Delsarte–Yudin and Cohn–Woo three-point bounds for 39 axes on ℝP⁷ with the exponential repulsion exp(−2r)

N = 39 undirected axes in ℝ⁸ act as classical particles. Two at an angle θ have the distance r = sin θ. The energy E sums exp(−2r) over all 741 pairs, and E₀ is its minimum.

Bounds are rounded outwards (lower ones down, upper ones up). The percentages that pairs and triples leave or close come from the printed bounds.

Write exp(−2r) as f(t), with t = cos²θ. The zonal polynomials of ℝP⁷ are P₁ = (8t − 1)/7, P₂ = (40t² − 20t + 1)/21, P₃ = (896t³ − 840t² + 180t − 5)/231, P₄ = (3840t⁴ − 5376t³ + 2240t² − 280t + 5)/429, … By the addition theorem, each structure factor S_k = 1 + (2/39) Σ_pairs P_k(t) is a sum of squares. For h = Σ c_k P_k,
E = 760.5 c₀ − 19.5 h(1) + Σ_pairs (f − h) + 19.5 Σ_(k≥1) c_k S_k,
so E₀ ≥ 760.5 c₀ − 19.5 h(1) if h ≤ f and c₁, c₂, … ≥ 0.

Where should h touch f? The uniform moments are ⟨t^j⟩ = 1/8, 3/80, 1/64, … If S₁ to S_m vanished, a particle's 38 partners would have Σ t^j = 39⟨t^j⟩ − 1 = 31/8, 37/80, −25/64, … up to j = m. Rule m, the Gauss or Radau quadrature for these sums, puts w partners at each root t of a polynomial. As f's derivatives are nonnegative, its Hermite interpolant there is an h ≤ f. Each has c_k ≥ 0, and proves E₀ ≥ 19.5 Σ w f. The last column is the rule's own 1 + Σ w P_(m+1)(t), which no real configuration can make negative. All entries are calculated from the unrounded t and w.
m | polynomial | t (w) | f(t) | lower bound | S_(m+1)
1 | 304t − 31 | 0.102 (38) | 0.1503 | 111.354 | −0.13
2 | t(310t − 37) | 0 (5.53), 0.119 (32.47) | 0.1353, 0.1531 | 111.5117 | 1.7
At m = 3, 40t² + 260t − 27 has a root outside (0, 1). Rule 2 has S₄ = 0.70, S₅ = 1.0, S₆ = 1.1, S₇ = 0.87, S₈ = 1.1, and nothing negative up to k = 14, so by duality those degrees add nothing.

For an explicit h of degree 2, round the nodes to 0, 0.1, 0.1 (doubled where h is tangent). Calculated unrounded and shown to 7 decimals, f's divided differences are
order 0: 0.1353353, 0.149963, 0.149963
order 1: 0.1462773, 0.1580749
order 2: 0.117976
h = 0.1353353 + 0.1462773t + 0.117976t(t − 0.1)
= 0.1353353 + 0.1344797t + 0.117976t²
= 0.1565693 + 0.1692842 P₁ + 0.0619374 P₂.
Here f − h = t(t − 0.1)² f⁽³⁾(ξ)/6 ≥ 0, h(1) = 0.387791 and E₀ ≥ 111.509.

Could real particles follow rule 2? Call its shells A, B. The polynomials ℓ_a = Σ ℓ_ak P_k that are 1 on shell a and 0 on the others are −0.0473 − 7.3311 P₁, 1.0473 + 7.3311 P₁. Sums of their products would be uniform averages, so a pair in shell c, at t, would carry 39 Σ ℓ_ak ℓ_bk P_k(t)/n_k − ℓ_a(1)δ_bc − ℓ_b(1)δ_ac triangles with the other sides a and b, where n_k = 1, 35 counts harmonics. The table uses the unrounded t and ℓ.
ab on c | Gram determinant (best signs) | count
AA on A | 1 | 6.289
AB on A | 0.881 | −1.755
BB on A | 0.761 | 34.221
AA on B | 0.881 | −0.299
AB on B | 0.761 | 5.833
BB on B | 0.724 | 25.633
The count is negative for AB on A and AA on B.

For three distinct particles x, y, z let u = x·y, v = x·z, p = y·z − uv and q = (1 − u²)(1 − v²). The zonal polynomials of the azimuths about x become Q₀ = 1, Q₁ = p, Q₂ = (7p² − q)/6, Q₃ = (3p³ − pq)/2, Q₄ = (33p⁴ − 18p²q + q²)/16, Q₅ = (143p⁵ − 110p³q + 15pq²)/48, … Averaged over triples, for i, j of the parity of k, M_k[i, j] = 37⟨u^i v^j Q_k⟩ + ⟨u^(i+j) (1 − u²)^k⟩ is positive semidefinite, by the same addition theorem, and the Gram determinant requires q ≥ p². A semidefinite program adds this up to total degree D, and interval arithmetic verifies its bound.
D | moments | nearest shells t (w) with w > 0.06, uncertified | lower bound | seconds
8 | 14 | 0 (5.5), 0.12 (32.5) | 111.5123 | 0.2
12 | 33 | 0.01 (6.8), 0.1 (3.1), 0.12 (28) | 111.5147 | 0.4
16 | 63 | 0 (3.9), 0.06 (5.6), 0.12 (28.5) | 111.5148 | 1.8
20 | 107 | 0 (3.9), 0.06 (5.6), 0.12 (28.5) | no gain | 3.5

The best of 1000 numerical descents has, numerically, 3 kinds of site (32 + 4 + 3), with t from 0 to 0.194. Its verified energy gives 111.5148 ≤ E₀ ≤ 111.5702. Random positions average 117.096, so the correlation energy (the amount that the upper bound saves) is 5.526. Pairs alone leave 1.1% of the correlation energy. Triples close 1.0% of that at D = 8, 5.1% at D = 12, 5.3% at D = 16 and 5.3% at D = 20, leaving 1.0%.

At D = 12 the gain over pairs (uncertified) falls to 7% without M₁, 19% without M₂ and under 1% without M₃. It stays above 95% without any one of q ≥ p², M₀, M₄ and M₅. These tests don't cover the other constraints. At D = 16, S₁ to S₄ are 0, 0.00058, 1.7, 0.68 in the relaxed optimum (where 0 means under 10⁻⁴) and 0.00030, 0.036, 1.7, 0.68 in the trial. On the trial, the certificate's slack comes from M₃ (30%), M₂ (25%), M₄ (24%), penalized triangles (15%) and smaller terms (6%). No pair's slack can exceed the gap, so interval bounds on it show that a ground state has every r ≥ 0.18.